Local-energy lower bounds in the S sector of charges −3, −1, +3 with masses 2, 1, ∞

Particles 1, 2 and 3 have charges −3, −1, +3 and masses 2, 1, ∞, and move in continuous space. With ħ = 1,
H = p₁²/4 + p₂²/2 − 9/r₁ − 3/r₂ + 3/r₁₂,
where r₁ and r₂ are measured from particle 3.
The S sector has L = 0 and even parity. Its continuum starts at E∞ = −81, the 1s energy of the pair (1, 3). Bound the bottom E₁ of its spectrum from below without knowing any higher level, with gaps relative to |E∞|.

Bounds are rounded outwards (lower ones down, upper ones up). Gaps come from the printed numbers, as does the final percentage, which is rounded up.

Barta's inequality. Take φ = exp(−S), which needn't be normalizable. Writing ψ = φf gives ⟨H⟩ = ∫ |φ|² Σᵢ|∇ᵢf|²/(2mᵢ) + ⟨Hφ/φ⟩, so E₁ is at least the infimum of the local energy Hφ/φ = V + Σᵢ(ΔᵢS − |∇ᵢS|²)/(2mᵢ). The poles of the potential V cancel if S's slope in each distance is exactly that pair's reduced mass times its attraction, here 2 × 9, 1 × 3 and −(2/3) × 3. That gives S₀ = 18r₁ + 3r₂ − 2r₁₂ and, with θᵢ the angle at particle i,
Hφ/φ = −88.5 + 18 cos θ₁ + 6 cos θ₂.
This is least on a straight line, since a stationary triangle would need all three cosines' coefficients to share a strict sign. With particle 1, 2 or 3 in the middle it is −100.5, −76.5 or −64.5, so E₁ ≥ −100.5. Dropping the repulsion gives −85.5, which is better. From above, 111 Hylleraas terms reach only −80.999710, so the bound is E₁ ≤ E∞ ≤ −81.000000.

Cubic corrections. Take S = S₀ + P/(ℓ² + r₁² + r₂²) with ℓ = 0.2, where the cubic P leaves those slopes unchanged wherever two particles meet. Hφ/φ is concave in P, so the best P solves a convex problem. Its terms were dropped one at a time, always the one least missed on a sample of triangles. The table admits them in the reverse order, and gives the best bound so far:
term added | E₁ ≥ | gap/|E∞|
r₂(r₁² − r₁₂²) | −100.5 | 0.24
r₁₂² | −93.4 | 0.15
r₁³ | −84.36 | 0.041
[r₁r₂(r₁ + r₂ − r₁₂) + r₁₂(r₁² + r₂²)/2] | −84.14 | 0.039
r₁(r₂² − r₁₂²) | −83.96 | 0.037
r₂³ | −83.8 | 0.035
r₁₂³ | −82.17 | 0.014
r₂² | −81.739 | 0.0091
r₁² | −81.297 | 0.0037
r₁₂(r₁² − r₂²) | −81.281 | 0.0035
With all the terms, ℓ = 0.05 gives −81.58, ℓ = 0.4 gives −81.996 and ℓ = 1 gives −84.71.

Certificates. Clearing denominators turns Hφ/φ − E into a polynomial of degree 11, and its Bernstein coefficients are checked to be nonnegative on boxes of size and shape that cover all triangles, however large. With P's coefficients rounded, which can cost a little,
P = 0.0637r₁₂² − 1.46r₂(r₁² − r₁₂²) proves E₁ ≥ −93.4;
P = 0.15r₁₂² − 1.32r₁³ − 0.916r₂(r₁² − r₁₂²) proves E₁ ≥ −84.4;
P = 0.107r₂² + 0.117r₁₂² − 2.69r₁³ − 1.82r₂³ − 0.945r₁₂³ − 0.859r₁(r₂² − r₁₂²) − 2r₂(r₁² − r₁₂²) + 1.63[r₁r₂(r₁ + r₂ − r₁₂) + r₁₂(r₁² + r₂²)/2] proves E₁ ≥ −81.752. On a few triangles, the local energy of S₀ compares as follows with that for the last P, whose three parts use the unrounded slopes:
r₁, r₂, r₁₂ | Hφ/φ for S₀ | S's three slopes | V | terms linear in S | quadratic term | Hφ/φ
0.07, 0.14, 0.14 | −78.75 | 17.4, 2.60, −0.815 | −128.57 | 129.54 | −75.87 | −74.90
0.07, 0.35, 0.42 | −64.50 | 17.7, 1.63, −0.204 | −130.00 | 126.62 | −77.73 | −81.11
0.14, 0.07, 0.07 | −76.50 | 16.1, 3.16, −1.33 | −64.2857 | 72.9599 | −64.3266 | −55.6524
0.14, 0.21, 0.28 | −70.88 | 16.5, 2.69, −0.555 | −67.86 | 61.61 | −67.67 | −73.92
0.14, 0.7, 0.7 | −80.82 | 17.8, 1.03, 0.108 | −64.286 | 63.682 | −79.549 | −80.153
0.28, 0.35, 0.07 | −100.50 | 16.4, 2.35, −1.43 | 2.143 | 6.631 | −80.218 | −71.444
0.35, 0.14, 0.28 | −73.73 | 14.9, 3.71, −0.878 | −36.43 | 41.72 | −58.23 | −52.94
0.42, 0.56, 0.7 | −72.90 | 15.8, 2.51, −0.370 | −22.50 | 18.77 | −63.06 | −66.79

What holds the cubic bound down at ℓ = 0.2. The dual optimum (uncertified) is a distribution over the triangles where Hφ/φ is least. Each row merges nearby triangles and shows the heaviest:
weight | r₁, r₂, r₁₂
77% | infinitely large, as 0.02 : 1.00 : 1.00
17% | 0.079, 0.410, 0.446
3% | ≈ 0, 0.293, 0.293 (flat)
3% | 0.114, 0.146, 0.032 (flat)
< 1% | all others

Higher degrees. Take S = S₀ + P/(ℓ² + r₁² + r₂²)ⁿ, with P of degree 2n + 1 and ℓ from a coarse scan:
n | coefficients | ℓ | E₁ ≥ | gap/|E∞| | seconds
1 | 10 | 0.2 | −81.281 | 0.0035 | 1
2 | 40 | 0.3 | −81.000812 | 1.0e-5 | 20
At n = 2 the search stopped at its tolerance, 1e-5 of the energy.
So −81.000812 ≤ E₁ ≤ −81.000000. That doesn't decide whether particle 2 binds, but any binding is under 0.0011% of |E∞|.